# A lower bound on the energy of every unrestricted Hartree–Fock determinant with a given spin projection: two S–H σ bonds of the sulfonium ion with its S–H2, S–H3 and S–H4 bonds stretched to 1.80 Å

The sulfonium ion (H₃S⁺, SMILES [SH3+]), with its S–H2, S–H3 and S–H4 bonds stretched from 1.36 to 1.80 Å. We keep 4 electrons in 4 localized RHF/6-31G* orbitals, and freeze the other 14. Filled in the mean field: 1 = σ(S–H2), 2 = σ(S–H3). Empty: 3 = σ*(S–H2), 4 = σ*(S–H3).

H = Σ h_pq E_pq + ½ Σ (pq|rs) (E_pq E_rs − δ_qr E_ps), where E_pq = a†_p↑ a_q↑ + a†_p↓ a_q↓. It is defined by these rounded integrals, in units of 10 millihartree, with h_pq = h_qp and (pq|rs) = (qp|rs) = (rs|pq). Any others are zero.
h11 = −196, h22 = −195, h33 = −152, h44 = −152, h12 = −8, h13 = −12, h14 = −3, h23 = −3, h24 = −12, h34 = −2
(11|11) = 50, (11|22) = 33, (11|33) = 47, (11|44) = 30, (22|22) = 50, (22|33) = 30, (22|44) = 47, (33|33) = 51, (33|44) = 27, (44|44) = 51
(12|12) = 2, (13|13) = 14, (14|14) = 1, (23|23) = 1, (24|24) = 14, (34|34) = 1
(11|12) = 1, (11|13) = −1, (11|14) = 1, (11|23) = 1, (11|24) = 7, (22|12) = 1, (22|13) = 7, (22|14) = 1, (22|23) = 1, (22|24) = −1, (33|12) = 1, (33|13) = −8, (33|23) = 1, (33|24) = 6, (44|12) = 1, (44|13) = 6, (44|14) = 1, (44|24) = −8
(12|14) = 1, (12|23) = 1, (12|34) = 1, (13|23) = −1, (13|24) = 3, (14|23) = 1, (14|24) = −1, (14|34) = 1, (23|34) = 1

Proved bounds are rounded outwards, and the gaps between them come from the printed numbers. Means, estimates and other approximate numbers below are rounded one at a time, so a list of them can miss its exact total in the last digit, and one that shows as zero may just be small.

Let E be the lowest energy of any single determinant with two up and two down electrons, whose orbitals are real combinations of these and may differ between the spins. A self-consistent field calculation finds only a stationary point. The aim is to prove how far below it the global minimum can be.

## The energy as a quadratic polynomial

A determinant is described by a density matrix γ for each spin, which is symmetric, has γ² = γ, and has the number of electrons as its trace. The mean-field determinant |2200⟩ has the energy −554. If δ↑ and δ↓ are the changes in γ from it, and δ is their sum, the energy changes by exactly
Σ_σ tr F_σ δ_σ + ½ Σ (pq|rs) δ_pq δ_rs − ½ Σ_σ Σ (pr|qs) δ_σpq δ_σrs.
Its Fock matrix F_σpq = h_pq + Σ (pq|rs)(γ↑ + γ↓)_rs − Σ (pr|qs) γ_σrs is
for both spins: F11 = −82, F22 = −81, F33 = −13, F44 = −13, F12 = −6, F34 = −2
The exchange term makes this polynomial non-convex. But we may add Σ_σ tr Λ_σ (γ_σ² − γ_σ) for any symmetric matrices Λ, as that is zero for every determinant. It adds tr Λ δ² to the quadratic part. If that makes it positive definite, completing the square gives a lower bound. We settle for the first such bound that comes within 2 millihartree of our upper bound, if one does.

## The natural multipliers

To cancel the linear terms among the filled orbitals and among the empty ones, take Λ = γ (μ − F) γ + (1 − γ)(F − μ)(1 − γ), where μ is free because the trace of δ_σ is zero. That leaves only the elements of F between filled and empty orbitals, which vanish at a stationary point. Choose μ to make the quadratic part as positive as possible:
for both spins, μ = −51: Λ11 = 31, Λ22 = 30, Λ33 = 38, Λ44 = 38, Λ12 = 6, Λ34 = −2

Two kinds of change are most likely to make the quadratic part negative, because they move the two spins oppositely and so cost no Coulomb energy. Let Δ = F_aa − F_ii, averaged over the spins that move. Rotating a filled orbital i towards an empty one a, with δ↑_ia = −δ↓_ia = x, gives 2x² (Δ − (ii|aa) − (ia|ia)). Moving occupation, with δ↑_aa = −δ↑_ii = −δ↓_aa = δ↓_ii = x, gives 2x² (Δ − ½ (ii|ii) − ½ (aa|aa) + (ia|ia)).

| i → a | Δ | bracket for rotating | bracket for moving occupation |
| --- | --- | --- | --- |
| 1 → 3 | 69 | 8 | 32.5 |
| 1 → 4 | 69 | 38 | 19.5 |
| 2 → 3 | 68 | 37 | 18.5 |
| 2 → 4 | 68 | 7 | 31.5 |

Here the quadratic part isn't positive. Its lowest eigenvalue, for tr δ↑² + tr δ↓² = 1, is about −1.9. For example, with the nonzero elements
δ↑11 = 1, δ↑22 = −1, δ↑33 = 1, δ↑44 = −1, δ↑13 = −1, δ↑24 = 1, δ↓11 = −1, δ↓22 = 1, δ↓33 = −1, δ↓44 = 1, δ↓13 = 1, δ↓24 = −1
it is −24. Either there is a lower determinant, or these multipliers are too weak to show that there isn't.

Going downhill numerically from 40 random starts finds nothing that is even a millihartree lower.

## Using the limits on the occupations

So far nothing says directly that each occupation lies between 0 and 1. The term (pp|pp) δ↑_pp δ↓_pp can then be negative even for a filled or an empty orbital, by taking one spin's occupation outside that range. But γ↑_pp γ↓_pp and (1 − γ↑_pp)(1 − γ↓_pp) are nonnegative, so we may subtract multiples of them, which cancels part of that term. Tuning for the most positive quadratic part, with a penalty on large multiples, and then rounding, subtract
25(1 − γ↑11)(1 − γ↓11) + 3(1 − γ↑22)(1 − γ↓22) + 39 γ↑33 γ↓33 + 51 γ↑44 γ↓44

Use the same rule for Λ. Choose μ to make the quadratic part as positive as possible, and round:
for both spins, μ = −50: Λ11 = 32, Λ22 = 31, Λ33 = 37, Λ44 = 37, Λ12 = 6, Λ34 = −2

An exact Cholesky factorization shows that the quadratic part is positive definite on traceless δ↑ and δ↓. Its lowest eigenvalue, for tr δ↑² + tr δ↓² = 1, is about 1.9. There is no linear term, so E ≥ −554.00.

## What correlation adds

Let E′ be the lowest energy of any state of 4 electrons.

H is small enough to diagonalize numerically, so we use the ground state and its energy to choose a short trial state, allowing up to six configurations and 20 determinants in all. For an upper bound, mix these configurations, where |2200⟩ means a†_1↑ a†_1↓ a†_2↑ a†_2↓ acting on the vacuum, and so on:
φ1 = |2200⟩
φ2 = |2002⟩
φ3 = |0220⟩
φ4 = |↑↓↑↓⟩ − |↑↓↓↑⟩ − |↓↑↑↓⟩ + |↓↑↓↑⟩
The determinant |2200⟩ has the energy −2·196 − 2·195 + 50 + 50 + 4·33 − 2·2 = −554. By the Slater–Condon rules, the lower triangle of ⟨φi|H + 554|φj⟩ is
φ1: 0
φ2: 14, 77
φ3: 14, 0, 79
φ4: −8, −2, −2, 244
Take ψ′ = 50 φ1 − 9 φ2 − 8 φ3 + φ4. Then ⟨ψ′|H + 554|ψ′⟩ = −12995 and ⟨ψ′|ψ′⟩ = 2649, so E′ ≤ −554 − 12995/2649 ≤ −558.90.

So no such determinant comes within 4.9 of the true energy.

## Result

So it is proved that E = −554 exactly: the mean-field determinant is the global minimum.

# The same method for two S–H σ bonds of the sulfonium ion with its S–H2, S–H3 and S–H4 bonds stretched to 2.50 Å

The sulfonium ion (H₃S⁺, SMILES [SH3+]), with its S–H2, S–H3 and S–H4 bonds stretched from 1.36 to 2.50 Å. We keep 4 electrons in 4 localized RHF/6-31G* orbitals, and freeze the other 14. Filled in the mean field: 1 = σ(S–H2), 2 = σ(S–H3). Empty: 3 = σ*(S–H2), 4 = σ*(S–H3).

H = Σ h_pq E_pq + ½ Σ (pq|rs) (E_pq E_rs − δ_qr E_ps), where E_pq = a†_p↑ a_q↑ + a†_p↓ a_q↓. It is defined by these rounded integrals, in units of 10 millihartree, with h_pq = h_qp and (pq|rs) = (qp|rs) = (rs|pq). Any others are zero.
h11 = −159, h22 = −159, h33 = −135, h44 = −135, h12 = −2, h13 = −16, h14 = −1, h23 = −1, h24 = −16
(11|11) = 39, (11|22) = 29, (11|33) = 38, (11|44) = 24, (22|22) = 39, (22|33) = 24, (22|44) = 38, (33|33) = 48, (33|44) = 20, (44|44) = 48
(12|12) = 1, (13|13) = 15, (14|14) = 1, (23|23) = 1, (24|24) = 15
(11|13) = 1, (11|24) = 8, (22|13) = 8, (22|24) = 1, (33|13) = −10, (33|24) = 5, (44|13) = 5, (44|24) = −10
(12|14) = 1, (12|23) = 1, (12|34) = 1, (13|24) = 4, (14|23) = 1

Let E be the lowest energy of any single determinant with two up and two down electrons, whose orbitals are real combinations of these and may differ between the spins.

## The energy as a quadratic polynomial

The mean-field determinant |2200⟩ has the energy −444.
Its Fock matrix F_σpq = h_pq + Σ (pq|rs)(γ↑ + γ↓)_rs − Σ (pr|qs) γ_σrs is
for both spins: F11 = −63, F22 = −63, F33 = −27, F44 = −27, F12 = −2, F14 = −1, F23 = −1

## The natural multipliers

Choose μ to make the quadratic part as positive as possible:
for both spins, μ = −51: Λ11 = 12, Λ22 = 12, Λ33 = 24, Λ44 = 24, Λ12 = 2

| i → a | Δ | bracket for rotating | bracket for moving occupation |
| --- | --- | --- | --- |
| 1 → 3 | 36 | −17 | 7.5 |
| 1 → 4 | 36 | 11 | −6.5 |
| 2 → 3 | 36 | 11 | −6.5 |
| 2 → 4 | 36 | −17 | 7.5 |

Here the quadratic part isn't positive. Its lowest eigenvalue, for tr δ↑² + tr δ↓² = 1, is about −14. For example, with the nonzero elements
δ↑11 = 1, δ↑33 = 1, δ↑44 = −2, δ↑24 = 1, δ↓11 = −1, δ↓33 = −1, δ↓44 = 2, δ↓24 = −1
it is −159. Either there is a lower determinant, or these multipliers are too weak to show that there isn't.

## A lower determinant

Going downhill numerically from 40 random starts, and keeping the lowest result, leads to these orbitals, as unnormalized combinations of orbitals 1 to 4:
for spin up: (1, 0, 0.52, −0.01) and (0, 1, −0.01, 0.52)
for spin down: (1, 0, −0.7, 0.1) and (0, 1, 0.1, −0.7)
Its occupations are about (1.46, 1.46, 0.54, 0.54), and its mean of S² is about 1.56. Evaluating its energy exactly gives E ≤ −454.07, which is about 10.07 below the mean field.

Its Fock matrix, which the working uses unrounded, has these elements, apart from any that round to zero:
for spin up: F11 = −63.8, F22 = −63.8, F33 = −21.8, F44 = −21.8, F12 = −2, F13 = −29.6, F14 = −0.7, F23 = −0.7, F24 = −29.6, F34 = 0.3
for spin down: F11 = −57.5, F22 = −57.5, F33 = −43, F44 = −43, F12 = −3.9, F13 = 19.8, F14 = −1.7, F23 = −1.7, F24 = 19.8, F34 = 0.8

With the same rule for Λ about this determinant, the best choice is μ = −57 for spin up and μ = −51 for spin down.

The quadratic part's lowest eigenvalue is then about −2.5, which isn't enough.

## Using the limits on the occupations

Tuning for the most positive quadratic part, with a penalty on large multiples, and then rounding, subtract
15 γ↑33 γ↓33 + 15 γ↑44 γ↓44

With the same rule for Λ about this determinant, the best choice is μ = −54 for spin up and μ = −53 for spin down.

The quadratic part's lowest eigenvalue is then about −2.2, which isn't enough.

## Tuning all the multipliers

Large enough multipliers always make the quadratic part positive, but they leave a linear term, and completing the square then costs something. Tuning all the multipliers numerically for the best bound, with a safety margin so that the quadratic part stays positive when they are rounded, gives
for spin up: Λ11 = 28.1, Λ22 = 28.1, Λ33 = 30.8, Λ44 = 30.8, Λ12 = 5.1, Λ13 = −7.6, Λ14 = −2.5, Λ23 = −2, Λ24 = −7.6, Λ34 = −4.5
for spin down: Λ11 = 27.4, Λ22 = 27.4, Λ33 = 33.6, Λ44 = 33.5, Λ12 = 4.2, Λ13 = −0.5, Λ14 = −1.7, Λ23 = −1.6, Λ24 = −0.5, Λ34 = −3.2
with no products of occupations subtracted.

An exact Cholesky factorization shows that the quadratic part is positive definite on traceless δ↑ and δ↓. Its lowest eigenvalue, for tr δ↑² + tr δ↓² = 1, is about 0.14. Completing the square on the linear terms that remain puts the polynomial's minimum at most 4.38 below −454.07, so E ≥ −458.45.

That leaves room for a lower determinant, so we try 260 more random starts, but they do no better than the first 40.

## Result

So −458.45 ≤ E ≤ −454.07 is proved for this Hamiltonian. No such determinant is more than 4.38 below the one that was found.

# The same method for two S–H σ bonds of the sulfonium ion with its S–H2, S–H3 and S–H4 bonds stretched to 3.00 Å

The sulfonium ion (H₃S⁺, SMILES [SH3+]), with its S–H2, S–H3 and S–H4 bonds stretched from 1.36 to 3.00 Å. We keep 4 electrons in 4 localized RHF/6-31G* orbitals, and freeze the other 14. Filled in the mean field: 1 = σ(S–H2), 2 = σ(S–H3). Empty: 3 = σ*(S–H2), 4 = σ*(S–H3).

H = Σ h_pq E_pq + ½ Σ (pq|rs) (E_pq E_rs − δ_qr E_ps), where E_pq = a†_p↑ a_q↑ + a†_p↓ a_q↓. It is defined by these rounded integrals, in units of 10 millihartree, with h_pq = h_qp and (pq|rs) = (qp|rs) = (rs|pq). Any others are zero.
h11 = −145, h22 = −145, h33 = −125, h44 = −125, h12 = −1, h13 = −18, h24 = −18
(11|11) = 36, (11|22) = 27, (11|33) = 35, (11|44) = 21, (22|22) = 36, (22|33) = 21, (22|44) = 35, (33|33) = 47, (33|44) = 17, (44|44) = 47
(12|12) = 1, (13|13) = 15, (14|14) = 1, (23|23) = 1, (24|24) = 15
(11|13) = 3, (11|24) = 8, (22|13) = 8, (22|24) = 3, (33|13) = −11, (33|24) = 5, (44|13) = 5, (44|24) = −11
(12|14) = 1, (12|23) = 1, (12|34) = 1, (13|24) = 4, (14|23) = 1

Let E be the lowest energy of any single determinant with two up and two down electrons, whose orbitals are real combinations of these and may differ between the spins.

## The energy as a quadratic polynomial

The mean-field determinant |2200⟩ has the energy −402.
Its Fock matrix F_σpq = h_pq + Σ (pq|rs)(γ↑ + γ↓)_rs − Σ (pr|qs) γ_σrs is
for both spins: F11 = −56, F22 = −56, F33 = −29, F44 = −29, F12 = −1

## The natural multipliers

Choose μ to make the quadratic part as positive as possible:
for both spins, μ = −50: Λ11 = 6, Λ22 = 6, Λ33 = 21, Λ44 = 21, Λ12 = 1

| i → a | Δ | bracket for rotating | bracket for moving occupation |
| --- | --- | --- | --- |
| 1 → 3 | 27 | −23 | 0.5 |
| 1 → 4 | 27 | 5 | −13.5 |
| 2 → 3 | 27 | 5 | −13.5 |
| 2 → 4 | 27 | −23 | 0.5 |

Here the quadratic part isn't positive. Its lowest eigenvalue, for tr δ↑² + tr δ↓² = 1, is about −17. For example, with the nonzero elements
δ↑11 = 1, δ↑44 = −1, δ↑24 = 1, δ↓11 = −1, δ↓44 = 1, δ↓24 = −1
it is −121. Either there is a lower determinant, or these multipliers are too weak to show that there isn't.

## A lower determinant

Going downhill numerically from 40 random starts, and keeping the lowest result, leads to these orbitals, as unnormalized combinations of orbitals 1 to 4:
for spin up: (1, 0, 0.57, −0.01) and (0, 1, −0.01, 0.57)
for spin down: (1, 0, −1.03, 0.06) and (0, 1, 0.06, −1.03)
Its occupations are about (1.24, 1.24, 0.76, 0.76), and its mean of S² is about 1.87. Evaluating its energy exactly gives E ≤ −419.60, which is about 17.60 below the mean field.

Its Fock matrix, which the working uses unrounded, has these elements, apart from any that round to zero:
for spin up: F11 = −61.1, F22 = −61.1, F33 = −20.2, F44 = −20.2, F12 = −1.1, F13 = −34.2, F14 = 0.1, F23 = 0.1, F24 = −34.2, F34 = 0.2
for spin down: F11 = −48, F22 = −48, F33 = −49, F44 = −49, F12 = −1.7, F13 = 18.1, F24 = 18.1, F34 = 0.4

With the same rule for Λ about this determinant, the best choice is μ = −61 for spin up and μ = −51 for spin down.

The quadratic part's lowest eigenvalue is then about −2.9, which isn't enough.

## Using the limits on the occupations

Tuning for the most positive quadratic part, with a penalty on large multiples, and then rounding, subtract
34 γ↑33 γ↓33 + 34 γ↑44 γ↓44

With the same rule for Λ about this determinant, the best choice is μ = −55 for spin up and μ = −53 for spin down.

The quadratic part's lowest eigenvalue is then about −1.9, which isn't enough.

## Tuning all the multipliers

Tuning all the multipliers numerically for the best bound, with a safety margin so that the quadratic part stays positive when they are rounded, gives
for spin up: Λ11 = 26.9, Λ22 = 26.8, Λ33 = 31.1, Λ44 = 31.2, Λ12 = 2.7, Λ13 = −8.5, Λ14 = −1.4, Λ23 = −1.2, Λ24 = −8.4, Λ34 = −2.6
for spin down: Λ11 = 27.6, Λ22 = 27.9, Λ33 = 32.8, Λ44 = 32.4, Λ12 = 1.6, Λ13 = 1.7, Λ14 = −0.6, Λ23 = −0.6, Λ24 = 1.7, Λ34 = −1.4
with no products of occupations subtracted.

An exact Cholesky factorization shows that the quadratic part is positive definite on traceless δ↑ and δ↓. Its lowest eigenvalue, for tr δ↑² + tr δ↓² = 1, is about 0.12. Completing the square on the linear terms that remain puts the polynomial's minimum at most 6.37 below −419.6, so E ≥ −425.97.

That leaves room for a lower determinant, so we try 260 more random starts, but they do no better than the first 40.

## Result

So −425.97 ≤ E ≤ −419.60 is proved for this Hamiltonian. No such determinant is more than 6.37 below the one that was found.

# The same method for one C–Se σ bond and two lone pairs of methaneselenol with its C–Se bond stretched to 2.50 Å

Methaneselenol (CH₄Se, SMILES C[SeH]), with its C–Se bond stretched from 1.96 to 2.50 Å. We keep 6 electrons in 4 localized RHF/def2-SVP orbitals, and freeze the other 38. Filled in the mean field: 1 = s(Se), 2 = σ(C–Se), 3 = p(Se). Empty: 4 = σ*(C–Se).

H = Σ h_pq E_pq + ½ Σ (pq|rs) (E_pq E_rs − δ_qr E_ps), where E_pq = a†_p↑ a_q↑ + a†_p↓ a_q↓. It is defined by these rounded integrals, in units of 10 millihartree, with h_pq = h_qp and (pq|rs) = (qp|rs) = (rs|pq). Any others are zero.
h11 = −257, h22 = −208, h33 = −212, h44 = −173, h12 = −15, h14 = 7, h24 = 28
(11|11) = 52, (11|22) = 32, (11|33) = 42, (11|44) = 31, (22|22) = 43, (22|33) = 31, (22|44) = 41, (33|33) = 42, (33|44) = 29, (44|44) = 44
(12|12) = 3, (13|13) = 8, (14|14) = 4, (23|23) = 2, (24|24) = 13, (34|34) = 1
(11|12) = −1, (11|14) = 1, (11|24) = −10, (22|12) = 4, (22|14) = −4, (22|24) = 2, (33|12) = 1, (33|14) = −1, (33|24) = −8, (44|12) = 2, (44|14) = −3, (44|24) = 7
(12|14) = −3, (13|23) = 1, (13|34) = −1, (14|24) = −1, (23|34) = −1

Let E be the lowest energy of any single determinant with three up and three down electrons, whose orbitals are real combinations of these and may differ between the spins.

## The energy as a quadratic polynomial

The mean-field determinant |2220⟩ has the energy −823.
Its Fock matrix F_σpq = h_pq + Σ (pq|rs)(γ↑ + γ↓)_rs − Σ (pr|qs) γ_σrs is
for both spins: F11 = −68, F22 = −44, F33 = −34, F44 = 11, F12 = −11, F14 = −1, F24 = −2

## The natural multipliers

Choose μ to make the quadratic part as positive as possible:
for both spins, μ = −11: Λ11 = 57, Λ22 = 33, Λ33 = 23, Λ44 = 22, Λ12 = 11

| i → a | Δ | bracket for rotating | bracket for moving occupation |
| --- | --- | --- | --- |
| 1 → 4 | 79 | 44 | 35 |
| 2 → 4 | 55 | 1 | 24.5 |
| 3 → 4 | 45 | 15 | 3 |

Here the quadratic part isn't positive. Its lowest eigenvalue, for tr δ↑² + tr δ↓² = 1, is about −4.5. For example, with the nonzero elements
δ↑33 = −1, δ↑44 = 1, δ↑24 = 1, δ↓33 = 1, δ↓44 = −1, δ↓24 = −1
it is −24. Either there is a lower determinant, or these multipliers are too weak to show that there isn't.

## A lower determinant

Going downhill numerically from 40 random starts, and keeping the lowest result, leads to these orbitals, as unnormalized combinations of orbitals 1 to 4:
for spin up: (1, 0, 0, −0.02), (0, 1, 0, 0.18) and (0, 0, 1, 0)
for spin down: (1, 0, 0, 0.04), (0, 1, 0, −0.1) and (0, 0, 1, 0)
Its occupations are about (2.00, 1.96, 2.00, 0.04), and its mean of S² is about 0.08. Evaluating its energy exactly gives E ≤ −823.19, which is about 0.19 below the mean field.

Its Fock matrix, which the working uses unrounded, has these elements, apart from any that round to zero:
for spin up: F11 = −68.5, F22 = −43.7, F33 = −35, F44 = 8.6, F12 = −10.7, F14 = −0.4, F24 = −9.4
for spin down: F11 = −70.2, F22 = −43.2, F33 = −35.4, F44 = 13.4, F12 = −11.1, F14 = −2.2, F24 = 5.4

With the same rule for Λ about this determinant, the best choice is μ = −2 for spin up and μ = −15 for spin down.

The quadratic part's lowest eigenvalue is then about −2.6, which isn't enough.

## Using the limits on the occupations

Tuning for the most positive quadratic part, with a penalty on large multiples, and then rounding, subtract
9(1 − γ↑33)(1 − γ↓33) + 24 γ↑44 γ↓44

With the same rule for Λ about this determinant, the best choice is μ = 1 for spin up and μ = −17 for spin down.

The quadratic part's lowest eigenvalue is then about −0.81, which isn't enough.

## Tuning all the multipliers

Tuning all the multipliers numerically for the best bound, with a safety margin so that the quadratic part stays positive when they are rounded, gives
for spin up: Λ11 = 69.7, Λ22 = 46.6, Λ33 = 35.4, Λ44 = 11.5, Λ12 = 10.3, Λ14 = 0.7, Λ24 = 10.1
for spin down: Λ11 = 51.5, Λ22 = 26.8, Λ33 = 17.6, Λ44 = 30.3, Λ12 = 10.8, Λ14 = 0.1, Λ24 = 4.8
and, in place of any earlier ones, the nonnegative products to subtract are 11.7(1 − γ↑11)(1 − γ↓11) + 2.6(1 − γ↑33)(1 − γ↓33) + 2.4 γ↑44 γ↓44.

An exact Cholesky factorization shows that the quadratic part is positive definite on traceless δ↑ and δ↓. Its lowest eigenvalue, for tr δ↑² + tr δ↓² = 1, is about 0.12. Completing the square on the linear terms that remain puts the polynomial's minimum at most 0.08 below −823.19, so E ≥ −823.27.

## What correlation adds

Let E′ be the lowest energy of any state of 6 electrons.

H is small enough to diagonalize numerically, so we use the ground state and its energy to choose a short trial state, allowing up to six configurations and 20 determinants in all. For an upper bound, mix these configurations, where |2↑2↓⟩ means a†_1↑ a†_1↓ a†_2↑ a†_3↑ a†_3↓ a†_4↓ acting on the vacuum, and so on:
φ1 = |2220⟩
φ2 = |2022⟩
φ3 = |2↑2↓⟩ − |2↓2↑⟩
φ4 = |↑↓22⟩ − |↓↑22⟩
The determinant |2220⟩ has the energy −2·257 − 2·208 − 2·212 + 52 + 43 + 42 + 4·32 + 4·42 + 4·31 − 2·3 − 2·8 − 2·2 = −823. By the Slater–Condon rules, the lower triangle of ⟨φi|H + 823|φj⟩ is
φ1: 0
φ2: 13, 59
φ3: −4, 6, 80
φ4: 2, −20, 0, 172
Take ψ′ = 20 φ1 − 5 φ2 + φ3 − φ4. Then ⟨ψ′|H + 823|ψ′⟩ = −1373 and ⟨ψ′|ψ′⟩ = 429, so E′ ≤ −823 − 1373/429 ≤ −826.20.

So no such determinant comes within 2.93 of the true energy.

## Result

So −823.27 ≤ E ≤ −823.19 is proved for this Hamiltonian. No such determinant is more than 0.08 below the one that was found.

# The same method for one C–Se σ bond and two lone pairs of methaneselenol with its C–Se bond stretched to 3.40 Å

Methaneselenol (CH₄Se, SMILES C[SeH]), with its C–Se bond stretched from 1.96 to 3.40 Å. We keep 6 electrons in 4 localized RHF/def2-SVP orbitals, and freeze the other 38. Filled in the mean field: 1 = s(Se), 2 = σ(C–Se), 3 = p(Se). Empty: 4 = σ*(C–Se).

H = Σ h_pq E_pq + ½ Σ (pq|rs) (E_pq E_rs − δ_qr E_ps), where E_pq = a†_p↑ a_q↑ + a†_p↓ a_q↓. It is defined by these rounded integrals, in units of 10 millihartree, with h_pq = h_qp and (pq|rs) = (qp|rs) = (rs|pq). Any others are zero.
h11 = −254, h22 = −178, h33 = −206, h44 = −150, h12 = −7, h14 = 4, h24 = 38
(11|11) = 51, (11|22) = 31, (11|33) = 42, (11|44) = 26, (22|22) = 33, (22|33) = 29, (22|44) = 33, (33|33) = 42, (33|44) = 24, (44|44) = 41
(12|12) = 4, (13|13) = 8, (14|14) = 3, (23|23) = 1, (24|24) = 14, (34|34) = 1
(11|12) = −1, (11|14) = 1, (11|24) = −12, (22|12) = 2, (22|14) = −2, (33|24) = −10, (44|12) = 2, (44|14) = −2, (44|24) = 8
(12|14) = −4, (23|34) = −1

Let E be the lowest energy of any single determinant with three up and three down electrons, whose orbitals are real combinations of these and may differ between the spins.

## The energy as a quadratic polynomial

The mean-field determinant |2220⟩ has the energy −768.
Its Fock matrix F_σpq = h_pq + Σ (pq|rs)(γ↑ + γ↓)_rs − Σ (pr|qs) γ_σrs is
for both spins: F11 = −69, F22 = −30, F33 = −31, F44 = −2, F12 = −6, F14 = 1, F24 = −1

## The natural multipliers

Choose μ to make the quadratic part as positive as possible:
for both spins, μ = −17: Λ11 = 52, Λ22 = 13, Λ33 = 14, Λ44 = 15, Λ12 = 6

| i → a | Δ | bracket for rotating | bracket for moving occupation |
| --- | --- | --- | --- |
| 1 → 4 | 67 | 38 | 24 |
| 2 → 4 | 28 | −19 | 5 |
| 3 → 4 | 29 | 4 | −11.5 |

Here the quadratic part isn't positive. Its lowest eigenvalue, for tr δ↑² + tr δ↓² = 1, is about −13. For example, with the nonzero elements
δ↑33 = −1, δ↑44 = 1, δ↑24 = 1, δ↓33 = 1, δ↓44 = −1, δ↓24 = −1
it is −97. Either there is a lower determinant, or these multipliers are too weak to show that there isn't.

## A lower determinant

Going downhill numerically from 40 random starts, and keeping the lowest result, leads to these orbitals, as unnormalized combinations of orbitals 1 to 4:
for spin up: (1, 0, 0, 0.02), (0, 1, 0, −0.56) and (0, 0, 1, 0)
for spin down: (1, 0, 0, −0.11), (0, 1, 0, 0.85) and (0, 0, 1, 0)
Its occupations are about (1.99, 1.34, 2.00, 0.66), and its mean of S² is about 0.88. Evaluating its energy exactly gives E ≤ −774.47, which is about 6.47 below the mean field.

Its Fock matrix, which the working uses unrounded, has these elements, apart from any that round to zero:
for spin up: F11 = −77.4, F22 = −25, F33 = −36.5, F44 = 5.2, F12 = −5.5, F14 = 1.2, F24 = 24.3
for spin down: F11 = −69.3, F22 = −21.9, F33 = −34.7, F44 = −14.8, F12 = −6.2, F14 = 2.8, F24 = −20

With the same rule for Λ about this determinant, the best choice is μ = −18 for spin up and μ = −14 for spin down.

The quadratic part's lowest eigenvalue is then about −0.91, which isn't enough.

## Using the limits on the occupations

Tuning for the most positive quadratic part, with a penalty on large multiples, and then rounding, subtract
27 γ↑44 γ↓44

With the same rule for Λ about this determinant, the best choice is μ = −18 for spin up and μ = −17 for spin down.

The quadratic part's lowest eigenvalue is then about −0.57, which isn't enough.

## Tuning all the multipliers

Tuning all the multipliers numerically for the best bound, with a safety margin so that the quadratic part stays positive when they are rounded, gives
for spin up: Λ11 = 57.5, Λ22 = 27.4, Λ33 = 20.6, Λ44 = 21.4, Λ12 = 4.7, Λ14 = −1.3, Λ24 = 5.8
for spin down: Λ11 = 57.8, Λ22 = 28.3, Λ33 = 20.3, Λ44 = 23.3, Λ12 = 4.8, Λ14 = −0.9, Λ24 = 6.5
and, in place of any earlier ones, the nonnegative products to subtract are 89.1(1 − γ↑11)(1 − γ↓11) + 5.8(1 − γ↑33)(1 − γ↓33).

An exact Cholesky factorization shows that the quadratic part is positive definite on traceless δ↑ and δ↓. Its lowest eigenvalue, for tr δ↑² + tr δ↓² = 1, is about 0.14. Completing the square on the linear terms that remain puts the polynomial's minimum at most 1.03 below −774.47, so E ≥ −775.50.

That leaves room for a lower determinant, so we try 260 more random starts, but they do no better than the first 40.

## Result

So −775.50 ≤ E ≤ −774.47 is proved for this Hamiltonian. No such determinant is more than 1.03 below the one that was found.

# The same method for one C–Se σ bond and two lone pairs of methaneselenol with its C–Se bond stretched to 4.00 Å

Methaneselenol (CH₄Se, SMILES C[SeH]), with its C–Se bond stretched from 1.96 to 4.00 Å. We keep 6 electrons in 4 localized RHF/def2-SVP orbitals, and freeze the other 38. Filled in the mean field: 1 = s(Se), 2 = σ(C–Se), 3 = p(Se). Empty: 4 = σ*(C–Se).

H = Σ h_pq E_pq + ½ Σ (pq|rs) (E_pq E_rs − δ_qr E_ps), where E_pq = a†_p↑ a_q↑ + a†_p↓ a_q↓. It is defined by these rounded integrals, in units of 10 millihartree, with h_pq = h_qp and (pq|rs) = (qp|rs) = (rs|pq). Any others are zero.
h11 = −252, h22 = −169, h33 = −203, h44 = −139, h12 = −4, h14 = 3, h24 = 43
(11|11) = 51, (11|22) = 31, (11|33) = 42, (11|44) = 24, (22|22) = 30, (22|33) = 28, (22|44) = 31, (33|33) = 42, (33|44) = 22, (44|44) = 39
(12|12) = 5, (13|13) = 8, (14|14) = 3, (23|23) = 1, (24|24) = 15, (34|34) = 1
(11|12) = −1, (11|24) = −13, (22|12) = 2, (22|14) = −1, (22|24) = −1, (33|24) = −11, (44|12) = 1, (44|14) = −1, (44|24) = 9
(12|14) = −4, (23|34) = −1

Let E be the lowest energy of any single determinant with three up and three down electrons, whose orbitals are real combinations of these and may differ between the spins.

## The energy as a quadratic polynomial

The mean-field determinant |2220⟩ has the energy −749.
Its Fock matrix F_σpq = h_pq + Σ (pq|rs)(γ↑ + γ↓)_rs − Σ (pr|qs) γ_σrs is
for both spins: F11 = −68, F22 = −27, F33 = −30, F44 = −4, F12 = −3, F14 = 1, F24 = −1

## The natural multipliers

Choose μ to make the quadratic part as positive as possible:
for both spins, μ = −19: Λ11 = 49, Λ22 = 8, Λ33 = 11, Λ44 = 15, Λ12 = 3

| i → a | Δ | bracket for rotating | bracket for moving occupation |
| --- | --- | --- | --- |
| 1 → 4 | 64 | 37 | 22 |
| 2 → 4 | 23 | −23 | 3.5 |
| 3 → 4 | 26 | 3 | −13.5 |

Here the quadratic part isn't positive. Its lowest eigenvalue, for tr δ↑² + tr δ↓² = 1, is about −15. For example, with the nonzero elements
δ↑33 = −1, δ↑44 = 1, δ↑24 = 1, δ↓33 = 1, δ↓44 = −1, δ↓24 = −1
it is −113. Either there is a lower determinant, or these multipliers are too weak to show that there isn't.

## A lower determinant

Going downhill numerically from 40 random starts, and keeping the lowest result, leads to these orbitals, as unnormalized combinations of orbitals 1 to 4:
for spin up: (1, 0, 0, 0.01), (0, 1, 0, −0.6) and (0, 0, 1, 0)
for spin down: (1, 0, 0, −0.08), (0, 1, 0, 1) and (0, 0, 1, 0)
Its occupations are about (2.00, 1.24, 2.00, 0.77), and its mean of S² is about 0.94. Evaluating its energy exactly gives E ≤ −757.97, which is about 8.97 below the mean field.

Its Fock matrix, which the working uses unrounded, has these elements, apart from any that round to zero:
for spin up: F11 = −78, F22 = −23, F33 = −36.8, F44 = 4.9, F12 = −3, F14 = 1, F24 = 26.1
for spin down: F11 = −69.8, F22 = −17.8, F33 = −34.9, F44 = −17.8, F12 = −3.7, F14 = 2.2, F24 = −19.5

With the same rule for Λ about this determinant, the best choice is μ = −19 for spin up and μ = −15 for spin down.

The quadratic part's lowest eigenvalue is then about −1.1, which isn't enough.

## Using the limits on the occupations

Tuning for the most positive quadratic part, with a penalty on large multiples, and then rounding, subtract
38 γ↑44 γ↓44

With the same rule for Λ about this determinant, the best choice is μ = −18 for spin up and μ = −18 for spin down.

The quadratic part's lowest eigenvalue is then about −0.37, which isn't enough.

## Tuning all the multipliers

Tuning all the multipliers numerically for the best bound, with a safety margin so that the quadratic part stays positive when they are rounded, gives
for spin up: Λ11 = 57, Λ22 = 25.6, Λ33 = 19.6, Λ44 = 23, Λ12 = 2.5, Λ14 = −1.2, Λ24 = 5.4
for spin down: Λ11 = 57.3, Λ22 = 26.3, Λ33 = 19.3, Λ44 = 25.1, Λ12 = 2.6, Λ14 = −0.9, Λ24 = 6.1
and, in place of any earlier ones, the nonnegative products to subtract are 87.1(1 − γ↑11)(1 − γ↓11) + 5.6(1 − γ↑33)(1 − γ↓33).

An exact Cholesky factorization shows that the quadratic part is positive definite on traceless δ↑ and δ↓. Its lowest eigenvalue, for tr δ↑² + tr δ↓² = 1, is about 0.15. Completing the square on the linear terms that remain puts the polynomial's minimum at most 1.26 below −757.97, so E ≥ −759.23.

That leaves room for a lower determinant, so we try 260 more random starts, but they do no better than the first 40.

## Result

So −759.23 ≤ E ≤ −757.97 is proved for this Hamiltonian. No such determinant is more than 1.26 below the one that was found.